Beyond T2 with three-electron density matrices: the nitrosomethyl cation (H₂CNO⁺), (6e, 6o)

The model geometry is planar C2v, with these bond lengths in Å: C–N 1.24; N–O 1.13; each C–H 1.10. Angles: C–N–O 180°, H1–C–N 118°. H is the Coulomb Hamiltonian of 6 electrons in the 6 natural orbitals of a ¹A₁ CASSCF/cc-pVDZ solution, with 8 inner orbitals (6 a₁, 1 b₁, 1 b₂) kept full. This finite model is defined by its integrals in double precision, and its lower bounds say nothing about the continuum.

Orbitals (C2v labels; main atomic weights):
1 (a₁): σ(N–O); O 2p 57%, N 2p 27%
2 (b₁): π(C–N); N 2p 53%, C 2p 43%
3 (b₂): in-plane π(N–O); O 2p 54%, N 2p 44%
4 (b₂): in-plane π*(N–O); N 2p 50%, O 2p 44%
5 (b₁): π*(C–N); C 2p 55%, N 2p 35%
6 (a₁): σ*(N–O); O 2p 33%, N 2s 26%, N 2p 22%

The determinant Φ with occupations |222000⟩ lies at −167.9240 hartree. E is H's lowest singlet eigenvalue, in millihartree (mEh) from there, and −E will be called the correlation energy. How much of the gap that the two-electron conditions leave do the four three-electron conditions close, and which of them matter?

Energy bounds are rounded outwards (lower ones down, upper ones up). The gaps and percentages that follow come from the printed numbers.

⟨H⟩ is linear in the one- and two-electron density matrices (the moments), so its minimum under conditions that every state obeys is a lower bound, here certified in interval arithmetic. The minimizing moments are called the optimum. With annihilators a, occupations n = a†a and their total N, ⟨B†B⟩ ≥ 0 for any linear combination B of monomials aa (D), a†a† (Q) or a†a (G). For aaa (T1) or a†aa (T2), the three-electron terms cancel in ⟨B†B + BB†⟩ ≥ 0. The moments are spin-invariant, and obey the sum rules ⟨X(N − 6)⟩ = ⟨XS_z⟩ = 0 for X = 1 or a†a.

Full CI (55 ¹A₁ functions) gives a state Ψ with the leading weights |222000⟩ 0.916, |202020⟩ 0.033, |220200⟩ 0.031, |121101⟩ 0.012, |022002⟩ 0.0038, |211110⟩ 0.0013. Ψ proves E ≤ −122.3393 and is numerically exact, so a lower bound's gap to that is its own slack. With two-electron moments alone:
conditions | E ≥ | gap | gap over −E | seconds
DQG | −128.58 | 6.2407 | 5.1% | 0.09
DQG+T1 | −124.072 | 1.7327 | 1.4% | 0.1
DQG+T1+T2 | −122.583 | 0.2437 | 0.20% | 0.4

T1 and T2 each ask only that a sum of two squares be positive. With three-electron moments as further unknowns, each square can be held positive alone: ⟨B†B⟩ ≥ 0 for B of type aaa (D3) and a†a†a† (Q3), which add up to T1, and a†aa (E3) and a†a†a (F3), which add up to T2. The sum rules, now also with X = a†a†aa, tie the 20 electron triples to the 15 pairs. The unknowns grow from 120 to 835, and the new conditions are matrices of these sizes, by spatial symmetry.
operators | a₁ | a₂ | b₁ | b₂
D3, Q3, spin 1/2 | 18 | 16 | 18 | 18
D3, Q3, spin 3/2 | 4 | 8 | 4 | 4
E3, F3, spin 1/2 | 56 | 48 | 56 | 56
E3, F3, spin 3/2 | 22 | 24 | 22 | 22

Each line below adds some of them to DQG+T1+T2. An eigenvalue is the least value of a condition's mean square over B with coefficients of norm 1, and the last column has those below −10⁻⁵ of the conditions left out, at the optimum found. That optimum is uncertified. Its three-electron moments do not enter ⟨H⟩ and need not be unique, so one violated inequality can sometimes be mended at no cost, even where the whole condition cannot.
added | E ≥ | gap over −E | share of the DQG+T1+T2 gap closed | seconds | eigenvalues
D3 and Q3 | −122.583 | 0.20% | 0% | 1.4 | E3 −0.0016, F3 −0.0016
E3 | −122.3554 | 0.013% | 93% | 3.0 | Q3 −0.00040, F3 −0.00047
F3 | −122.3594 | 0.016% | 92% | 1.7 | D3 −0.00037, E3 −0.00049
E3 and F3 | −122.3428 | 0.0029% | 99% | 2.0 | –
all four | −122.3426 | 0.0027% | 99% | 2.2 | –

With D3 and Q3, the optimum violates F3, for example on orbitals 1 [σ(N–O)], 3 [in-plane π(N–O)], 4 [in-plane π*(N–O)], 5 [π*(C–N)] and 6 [σ*(N–O)]. Take B₁ = a†₄↑a†₆↑a₆↓, B₂ = a†₄↑a†₅↑a₅↓ and B₃ = a†₁↑a†₃↑a₆↓.
rounded mean of | Ψ | optimum
B₁†B₁ = (1−n₄↑)(1−n₆↑)n₆↓ = n₆↓ − n₄↑n₆↓ − n₆↑n₆↓ + n₄↑n₆↑n₆↓ | 0.00200 | 0.00200
B₂†B₂ = (1−n₄↑)(1−n₅↑)n₅↓ | 0.00046 | 0.00065
B₃†B₃ = (1−n₁↑)(1−n₃↑)n₆↓ | 0.00051 | 0.00038
B₁†B₂ = (1−n₄↑)a†₅↑a†₆↓a₆↑a₅↓ | −0.00046 | −0.00050
B₁†B₃ = n₆↓a†₁↑a†₃↑a₆↑a₄↑ | −0.00089 | −0.00085
B₂†B₃ = a†₅↓a₅↑a₄↑a†₁↑a†₃↑a₆↓ = a†₁↑a†₃↑a†₅↓a₆↓a₅↑a₄↑ | 0.00001 | −0.00059
For B = B₁ + B₂ + 2B₃, the last column gives ⟨B†B⟩ = 0.00200 + 0.00065 + 4×0.00038 − 2×0.00050 − 4×0.00085 − 4×0.00059 = −0.00259, against 0.00006 in Ψ. T2 lets this pass, because the optimum's ⟨BB†⟩ is about 3.6, which makes up for it. Imposing this 3×3 block alone gains next to nothing.

With E3, the optimum violates F3, for example on orbitals 1 [σ(N–O)], 2 [π(C–N)], 4 [in-plane π*(N–O)] and 5 [π*(C–N)]. Take B₁ = a†₅↑a†₅↓a₄↓, B₂ = a†₂↑a†₂↓a₄↓ and B₃ = a†₁↑a†₁↓a₄↓.
rounded mean of | Ψ | optimum
B₁†B₁ = n₄↓(1−n₅↑)(1−n₅↓) = n₄↓ − n₄↓n₅↑ − n₄↓n₅↓ + n₄↓n₅↑n₅↓ | 0.03746 | 0.03747
B₂†B₂ = (1−n₂↑)(1−n₂↓)n₄↓ | 0.00148 | 0.00149
B₃†B₃ = (1−n₁↑)(1−n₁↓)n₄↓ | 0.00070 | 0.00072
B₁†B₂ = n₄↓a†₂↑a†₂↓a₅↓a₅↑ | −0.00721 | −0.00719
B₁†B₃ = n₄↓a†₁↑a†₁↓a₅↓a₅↑ | −0.00022 | −0.00021
B₂†B₃ = n₄↓a†₁↑a†₁↓a₂↓a₂↑ | 0.00018 | 0.00045
For B = B₁ + 5B₂ − 2B₃, the last column gives ⟨B†B⟩ = 0.03747 + 25×0.00149 + 4×0.00072 − 10×0.00719 + 4×0.00021 − 20×0.00045 = −0.00246, against 0.00244 in Ψ. T2 lets this pass, because the optimum's ⟨BB†⟩ is about 25, which makes up for it. Imposing this 3×3 block alone gains next to nothing.

With F3, the optimum violates E3, for example on orbitals 2 [π(C–N)], 3 [in-plane π(N–O)], 4 [in-plane π*(N–O)], 5 [π*(C–N)] and 6 [σ*(N–O)]. Take B₁ = a†₄↓a₂↓a₂↑, B₂ = a†₄↓a₅↓a₅↑ and B₃ = a†₃↓a₆↓a₆↑.
rounded mean of | Ψ | optimum
B₁†B₁ = n₂↑n₂↓(1−n₄↓) = n₂↑n₂↓ − n₂↑n₂↓n₄↓ | 0.92549 | 0.92544
B₂†B₂ = (1−n₄↓)n₅↑n₅↓ | 0.03335 | 0.03336
B₃†B₃ = (1−n₃↓)n₆↑n₆↓ | 0.00079 | 0.00083
B₁†B₂ = (1−n₄↓)a†₂↑a†₂↓a₅↓a₅↑ | −0.17553 | −0.17558
B₁†B₃ = a†₂↑a†₂↓a₄↓a†₃↓a₆↓a₆↑ = −a†₂↑a†₂↓a†₃↓a₆↓a₆↑a₄↓ | 0.00067 | 0.00063
B₂†B₃ = a†₅↑a†₅↓a₄↓a†₃↓a₆↓a₆↑ = −a†₃↓a†₅↑a†₅↓a₆↓a₆↑a₄↓ | −0.00015 | 0.00018
For B = 3B₁ + 16B₂ − 5B₃, the last column gives ⟨B†B⟩ = 9×0.92544 + 256×0.03336 + 25×0.00083 − 96×0.17558 − 30×0.00063 − 160×0.00018 = −0.01351, against 0.03978 in Ψ. T2 lets this pass, because the optimum's ⟨BB†⟩ is about 33, which makes up for it. Imposing this 3×3 block alone gains next to nothing.

The optima can be compared with Ψ. In this selection, n with no arrow counts both spins, and S is an orbital's spin.
rounded mean of | Ψ | all four | DQG+T1+T2 | DQG
n₁ | 1.978 | 1.978 | 1.977 | 1.975
n₂ | 1.928 | 1.928 | 1.928 | 1.924
n₃ | 1.921 | 1.921 | 1.921 | 1.914
n₄ | 0.079 | 0.079 | 0.079 | 0.086
n₅ | 0.072 | 0.072 | 0.072 | 0.076
n₆ | 0.023 | 0.023 | 0.023 | 0.025
a†₅↑a†₅↓a₂↓a₂↑ | −0.183 | −0.183 | −0.183 | −0.186
a†₄↑a†₄↓a₃↓a₃↑ | −0.176 | −0.176 | −0.176 | −0.181
a†₆↑a†₆↓a₁↓a₁↑ | −0.065 | −0.065 | −0.066 | −0.070
S₁·S₆ | −0.007 | −0.007 | −0.007 | −0.008
S₃·S₄ | −0.007 | −0.007 | −0.007 | −0.006

So −122.3426 ≤ E ≤ −122.3393. The three-electron conditions divide the gap by about 0.2437/0.0033 = 74, for 5.5 times the run time.